Bazley's bounds for two electrons on a 4-sphere, with truncated Coulomb repulsion

Two electrons on the surface of a 4-sphere in ℝ⁵ have H = −½(∇₁² + ∇₂²) + V, with V = 5/(1 + r) along the chord r, for unit radius. E is the lowest level of symmetry ³Pᵉ, whose states are functions of r times x₁y₂ − x₂y₁.

Bounds are rounded outwards (lower ones down, upper ones up). Gaps come from the printed numbers.

Write the state as f(r) times the free state with orbital momenta 1 and 1. On f, H = 4 + K + V, and means ⟨…⟩ have the weight r⁵(4 − r²)² on [0, 2]. Here Krᵏ = ¼k(k + 10) rᵏ − k(k + 4) rᵏ⁻², so Kr² = −12 + 6r² and Kr⁴ = −32r² + 14r⁴. ⟨Krᵏ⟩ = 0 and ⟨r⟩ = 320/231 give ⟨r²⟩ = 2, ⟨r³⟩ = 1280/429, ⟨r⁴⟩ = 32/7, ⟨r⁵⟩ = 1024/143, ⟨r⁶⟩ = 80/7, ⟨r⁷⟩ = 4096/221, ⟨r⁸⟩ = 640/21 and ⟨r⁹⟩ = 16384/323.

K has eigenfunctions f₀ = 1, f₁ = 1 − (1/2)r² and f₂ = 1 − (7/6)r² + (7/24)r⁴, at 0, 6 and 14, and ⟨f₁²⟩ = ⟨1 − r² + (1/4)r⁴⟩ = 1 − 2 + 8/7 = 1/7 and ⟨f₂²⟩ = ⟨1 − (7/3)r² + (35/18)r⁴ − (49/72)r⁶ + (49/576)r⁸⟩ = 1 − 14/3 + 80/9 − 70/9 + 70/27 = 1/27. If P projects on the first n, Schwarz's inequality gives Bazley's V ≥ P(PV⁻¹P)⁻¹P. K plus this smaller operator is an n × n matrix with all other levels untouched, so its levels are lower bounds. V⁻¹ = (1 + r)/5 needs
⟨f₀|1 + r|f₀⟩ = ⟨1 + r⟩ = 1 + 320/231 = 551/231
⟨f₀|1 + r|f₁⟩ = ⟨1 + r − (1/2)r² − (1/2)r³⟩ = 1 + 320/231 − 1 − 640/429 = −320/3003
⟨f₁|1 + r|f₁⟩ = ⟨1 + r − r² − r³ + (1/4)r⁴ + (1/4)r⁵⟩ = 335/1001
⟨f₀|1 + r|f₂⟩ = ⟨1 + r − (7/6)r² − (7/6)r³ + (7/24)r⁴ + (7/24)r⁵⟩ = −64/9009
⟨f₁|1 + r|f₂⟩ = ⟨1 + r − (5/3)r² − (5/3)r³ + (7/8)r⁴ + (7/8)r⁵ − (7/48)r⁶ − (7/48)r⁷⟩ = −3776/153153
⟨f₂|1 + r|f₂⟩ = ⟨1 + r − (7/3)r² − (7/3)r³ + (35/18)r⁴ + (35/18)r⁵ − (49/72)r⁶ − (49/72)r⁷ + (49/576)r⁸ + (49/576)r⁹⟩ = 750523/8729721.
Normalized, V⁻¹ ≈ [[0.4771, −0.05639, −0.007383], [−0.05639, 0.4685, −0.06779], [−0.007383, −0.06779, 0.4643]], which is inverted before rounding.
n = 1 gives the level 5/(551/231) ≈ 2.096 < 6, so E − 4 ≥ 2.096.
For n = 2, inverting and adding K gives [[2.1264, 0.2559], [0.2559, 8.1651]], with lowest eigenvalue 5.14575 − √(3.01935² + 0.2559²) ≈ 2.116 < 14, so E − 4 ≥ 2.115.
For n = 3, inverting and adding K gives [[2.1288, 0.2667, 0.0728], [0.2667, 8.2138, 0.3275], [0.0728, 0.3275, 16.2030]], with lowest eigenvalue 2.117 < 24, so E − 4 ≥ 2.116.

Rayleigh–Ritz in the same functions gives upper bounds. Here are the bounds on E − 4, with gaps relative to V's shift of this level, about 2.12.
n | lower | upper | gap
1 | 2.096 | 2.130 | 1.6%
2 | 2.1156 | 2.1176 | 0.094%
4 | 2.117129 | 2.117198 | 0.0033%
8 | 2.1171917 | 2.1171930 | 6.1×10⁻⁵%
16 | 2.117192877 | 2.117192888 | 5.2×10⁻⁷%
32 | 2.11719288773 | 2.11719288780 | 3.3×10⁻⁹%
Altogether 6.11719288773 ≤ E ≤ 6.11719288780.